Casimir inequalities for a spin-(½, ½, ½, 5/2) Heisenberg strip with four sites and one triangle per cell

Each cell n ∈ ℤ has spins aₙ, bₙ, cₙ and dₙ of lengths ½, ½, ½ and 5/2 (ħ = 1), and

H = Σₙ [aₙ·bₙ + bₙ·cₙ + aₙ·cₙ + cₙ·dₙ + dₙ·aₙ₊₁].

Bound the ground-state energy per cell, e, in exact rationals by adding angular momenta.

Bounds and percentage ranges are rounded outwards (lower ends down, upper ends up), but a fraction's decimal after ≈ is rounded to the nearest. The gap and percentages come from the printed bounds.

Averaged over n, let x = ⟨aₙ·bₙ + bₙ·cₙ⟩/2, y = ⟨aₙ·cₙ⟩ and z = ⟨cₙ·dₙ + dₙ·aₙ₊₁⟩/2, so that e = 2x + y + 2z. A block here is two groups of spins, with one coupling inside each and one between them. The pairs in a group of total length A add up to [A(A + 1) − Σs(s + 1)]/2, and groups of lengths A ≥ B have a scalar product in [−B(A + 1), AB]. A block's lowest level, averaged over its images under the lattice's symmetries, is a linear inequality on the means, and a linear program combines these.

Single bonds give x ≥ −3/4, y ≥ −3/4 and z ≥ −7/4, so e ≥ −3/2 − 3/4 − 7/2 = −23/4 = −5.75.

Blocks of three spins:
- (a₁ + b₁ + c₁)² ≥ 3/4 (spin ½ or more) puts its three pairs' sum at or above (3/4 − 3×3/4)/2, so 2x + y ≥ −3/4 (the last optimum had −9/4).
Then e = (2x + y) + 2z ≥ −3/4 − 7/2 = −17/4 = −4.25. An optimal point is x = −1/4, y = −1/4, z = −7/4. Such blocks of four, five or six gain nothing in x, y and z alone.

Bring in the uncoupled p = ⟨bₙ·dₙ + dₙ·bₙ₊₁⟩/2 and q = ⟨aₙ·dₙ + dₙ·cₙ₊₁⟩/2, which must cancel in the end:
- With a₁ + b₁ + d₁ of length 3/2, 5/2 or 7/2, 7 c₁·(a₁ + b₁ + d₁) + a₁·b₁ + a₁·d₁ + b₁·d₁ is at least −35/4 − 13/4 = −12, −49/4 − 3/4 = −13 or −63/4 + 11/4 = −13, so 8x + 7y + 7z + p + q ≥ −13.
- c₁·(b₁ + d₁) ≥ −½×(3 + 1), so x + z ≥ −2.
- With a₁ + b₁ of length 0 or 1, −2 d₁·(a₁ + b₁) + 5 a₁·b₁ is at least 0 − 15/4 = −15/4 or −5 + 5/4 = −15/4, so 5x − 2p − 2q ≥ −15/4.
Then e = (1/7)(8x + 7y + 7z + p + q) + (1/2)(x + z) + (1/14)(5x − 2p − 2q) + (1/2)z ≥ −13/7 − 1 − 15/56 − 7/8 = −4. An optimal point is x = −1/4, y = 0, z = −7/4, p = 5/4, q = 0.

All two-group blocks of up to six among seven consecutive spins (ordered a₁, b₁, c₁, d₁, a₂, …), with 15 unknowns, give e ≥ −541/136 ≈ −3.9779 from 11 inequalities, a separate certificate that is not printed. The uncoupled p and q were picked with hindsight, by trying subsets of the means in this program's certificate.

From above, take products of blocks in which two groups at full length are coupled to their least total spin. The projection theorem gives the moments, and a bond between blocks has their product. Periods of 1 and 2 cells were searched.
- Single spins, repeated every cell: point a₁, c₁ up and b₁, d₁ down. Then x = −1/4, y = 1/4 and z = −5/4, so e ≤ −11/4 = −2.75.
- Pairs, repeated every cell: couple d₁ with c₁ to total spin 2, pointing down, so that ⟨c₁·d₁⟩ = −7/4, ⟨dᶻ₁⟩ = −7/3 and ⟨cᶻ₁⟩ = 1/3; point a₁ up and b₁ down. Then x = (−1/4 − 1/6)/2 = −5/24, y = 1/6 and z = (−7/4 − 7/6)/2 = −35/24, so e ≤ −19/6 ≈ −3.1667.
- Up to five spins, repeated every cell: couple d₁ with c₁ + a₂ (spin 1) to total spin 3/2, pointing up, so that, for example, ⟨c₁·d₁⟩ = −7/4, ⟨dᶻ₁⟩ = 21/10 and ⟨cᶻ₁⟩ = −3/10; point b₁ up. Then x = −3/20, y = 9/100 and z = −7/4, so e ≤ −371/100 = −3.71.

Numerically, locally translation-invariant density matrices on 9 spins certify e ≥ −3.8643 (1 s for the best cluster tried), and a matrix-product state of bond dimension 32 certifies e ≤ −3.8603 (3 s). The gap between the rational bounds −541/136 (from all two-group blocks) and −371/100 is 0.268, about 6.9% of |e| ≈ 3.8603. By the numerical bounds, the rational lower bound's own error is 42 to 44% of that gap.

The matrix-product state has x = −0.228, y = −0.015, z = −1.695, p = 0.904 and q = −0.045 (uncertified). Its excess over −4 is the sum of each inequality's slack times its multiplier:

inequality | slack | multiplier | product
8x + 7y + 7z + p + q ≥ −13 | 0.065 | 1/7 | 0.009
x + z ≥ −2 | 0.077 | 1/2 | 0.039
5x − 2p − 2q ≥ −15/4 | 0.892 | 1/14 | 0.064
z ≥ −7/4 | 0.055 | 1/2 | 0.028

These products, from the rounded means, add up to 0.140.